Bounds from closed walks for the Hubbard model on the body-centred cubic lattice at n = 1

Spin-½ electrons move on an infinite three-dimensional lattice. The bond vectors, in the lattice basis, are (1,0,0), (0,1,0), (0,0,1), (1,1,1). Each site has eight bonds.

  H = −Σ_bonds t T_ij + Σ_sites U d_i,

with T_ij = Σ_σ (c†_iσ c_jσ + h.c.), n_i = n_i↑ + n_i↓ and d_i = n_i↑ n_i↓. Here t = 1 and U = 5. There is n = 1 electron per site, and e is the ground-state energy per site. What do closed walks prove about e and ⟨d⟩?

Bounds are rounded outwards (lower ones down, upper ones up). Gaps come from the printed bounds.

The Langer–Mattis bound. The lattice is bipartite, so averaging over particle–hole conjugation makes every ⟨n_iσ⟩ = ½. Then b_iσ = (2n_i,−σ − 1)c_iσ has {b, b†} = 1 and ⟨{c, b†}⟩ = 0, so c and b obey Pauli's principle as two orbitals would. Since d = (c†b + b†c)/4 + n_σ/2, H is quadratic in them apart from U/4 per site, and a level ε of the hopping matrix gives the block [[ε, 0.625], [0.625, 0]] for each spin. Filling the negative levels gives
  e ≥ 1.25 − avg √(ε² + 1.5625),
where avg is the mean over that matrix's spectrum. The Fermi sea in a staggered magnetic field ±Δ has ⟨d_i⟩ = ¼ − m_i², m_i being its staggered shift of ⟨n_i↑⟩. With |U|m² ≥ 2Δm − Δ²/|U|,
  e ≤ 1.25 + Δ²/5 − avg √(ε² + Δ²).

The band is ε = −2 cos k₁ − 2 cos k₂ − 2 cos k₃ − 2 cos(k₁ + k₂ + k₃). Let w count the walks of j steps to each site. Then Σw², averaged over the start, is M_2j = avg ε^2j.
  From the origin, by j:
    1: 1 on (−1,−1,−1), (−1,0,0), (0,−1,0), (0,0,−1), (0,0,1), (0,1,0), (1,0,0), (1,1,1). Σw² = 8.
    2: 8 on (0,0,0); 4 on 6 sites; 2 on 12 sites; 1 on 8 sites. Σw² = 216.
    3: 27 on 8 sites; 9 on 24 sites; 3 on 24 sites; 1 on 8 sites. Σw² = 8000.
    4: 216 on (0,0,0); 144 on 6 sites; 96 on 12 sites; 64 on 8 sites; 36 on 6 sites; 24 on 24 sites; 16 on 24 sites; 6 on 12 sites; 4 on 24 sites; 1 on 8 sites. Σw² = 343000.
    5: 1000 on 8 sites; 500 on 24 sites; 250 on 24 sites; 125 on 8 sites; 100 on 24 sites; 50 on 48 sites; 25 on 24 sites; 10 on 24 sites; 5 on 24 sites; 1 on 8 sites. Σw² = 16003008.
    6: 8000 on (0,0,0); 6000 on 6 sites; 4500 on 12 sites; 3375 on 8 sites; 2400 on 6 sites; 1800 on 24 sites; 1350 on 24 sites; 720 on 12 sites; 540 on 24 sites; 400 on 6 sites; 300 on 24 sites; 225 on 24 sites; 216 on 8 sites; 120 on 24 sites; 90 on 48 sites; 36 on 24 sites; 20 on 12 sites; 15 on 24 sites; 6 on 24 sites; 1 on 8 sites. Σw² = 788889024.
So M_2 = 8, M_4 = 216, M_6 = 8000, M_8 = 343000, M_10 = 16003008 and M_12 = 788889024.

In x = ε², the square root has negative even derivatives and positive odd ones. So Gauss's quadrature overestimates its mean, and Radau's, with an extra node at x = 0, underestimates it.
  One Gauss node, at M_2: e ≥ 1.25 − √(8 + 1.5625) ≥ −1.8424.
  One Radau node, at M_4/M_2 = 27 with weight M_2²/M_4 = 8/27, and Δ = 2: 1.25 + 0.8 − (19/27) × 2 − (8/27)√(27 + 4) gives e ≤ −1.0071.
More nodes are zeros of the orthogonal polynomials P_(j+1) = εP_j − a_j P_(j−1), with a_j = 8, 19, 271/19, 89161/5149, ≈15.008, ≈16.834. Numbers marked ≈ are rounded from exact fractions, which the later steps use. An equation with ≈ has rounded coefficients, and the nodes solve the exact one. Each sum is of weight × square root, and its bound is certified from unrounded values.
  Gauss, to M_6: 19x² − 784x + 2168 = 0 at 2.980608 and 38.282550; 0.857815 × 2.131457 + 0.142185 × 6.312294 ≈ 2.725909, so e ≥ −1.4760.
  Radau, to M_8, Δ = 1.9: 271x² − 15875x + 157625 = 0 at 12.66912 and 45.91021; 0.56565 × 1.90000 + 0.35922 × 4.03474 + 0.07513 × 7.03706 ≈ 3.05279, so e ≤ −1.0807.
  Gauss, to M_10: x³ − 73.588x² + 1200.9x − 1712.5 ≈ 0 at 1.57469, 21.55197 and 50.46094; 0.74485 × 1.77121 + 0.20921 × 4.80775 + 0.04594 × 7.21273 ≈ 2.65647, so e ≥ −1.4065.
  Radau, to M_12, Δ = 1.8: x³ − 90.422x² + 2187.1x − 11504 ≈ 0 at 7.26891, 29.49501 and 53.65806; 0.48145 × 1.80000 + 0.36027 × 3.24174 + 0.12878 × 5.72145 + 0.02950 × 7.54308 ≈ 2.99384, so e ≤ −1.0958.
Walks of 16 steps give −1.3864 ≤ e ≤ −1.0999, and of 24 steps give −1.3769 ≤ e ≤ −1.1014, and of 32 steps give −1.3754 ≤ e ≤ −1.1016, in 0.2 s. By Radau's rule the lower formula is at most −1.3748.

Anderson's bound instead spreads one cell of H − μN over equivalent terms of an operator h on the sites 000 001 011 101 111 112, numbered from 1, and takes its lowest level over all particle numbers. Sites are named by position, so 100 is the site at (1,0,0). The best weights, at μ = 2.5, round to
  h = −4(T_12 + T_15 + T_23 + T_24 + T_26 + T_35 + T_45 + T_56)/8 + 5(d_2 + d_5)/2 − 2.5(n_2 + n_5)/2.
With 0, 1, 2, … electrons the lowest levels are about 0.00, −2.17, −4.04, −4.576, −4.576, −4.576, −4.576, −4.576, −4.576, −4.576, −4.04, −2.17, 0.00. The proved minimum gives e ≥ −4.5765 + 2.5 = −2.0765.
Below, U varies, and the best bounds' gap is relative to |upper bound|.
U | Langer–Mattis | cluster | upper bound | gap
1.25 | −1.8394 | −2.6074 | −1.7365 | 5.9%
2.5 | −1.6483 | −2.4105 | −1.4841 | 11%
5 | −1.3754 | −2.0765 | −1.1016 | 25%
10 | −1.0283 | −1.5863 | −0.6937 | 48%
20 | −0.6662 | −1.0160 | −0.3829 | 74%
The cluster is better in no row. At large U the two formulas tend to −16/|U| and −8/|U|.

Thus, at U = 5, −1.3754 ≤ e ≤ −1.1016. The lower bound comes from walks of 32 steps, by a separate certificate that is not shown. Since e is concave in U with slope ⟨d⟩, the chord to U = 20 gives ⟨d⟩ ≥ (−0.6662 + 1.1016)/15 ≥ 0.029, and that to U = 1.25 gives ⟨d⟩ ≤ (−1.1016 + 1.8394)/3.75 ≤ 0.197. Uncertified, the 32-step lower bound's slope is 0.091.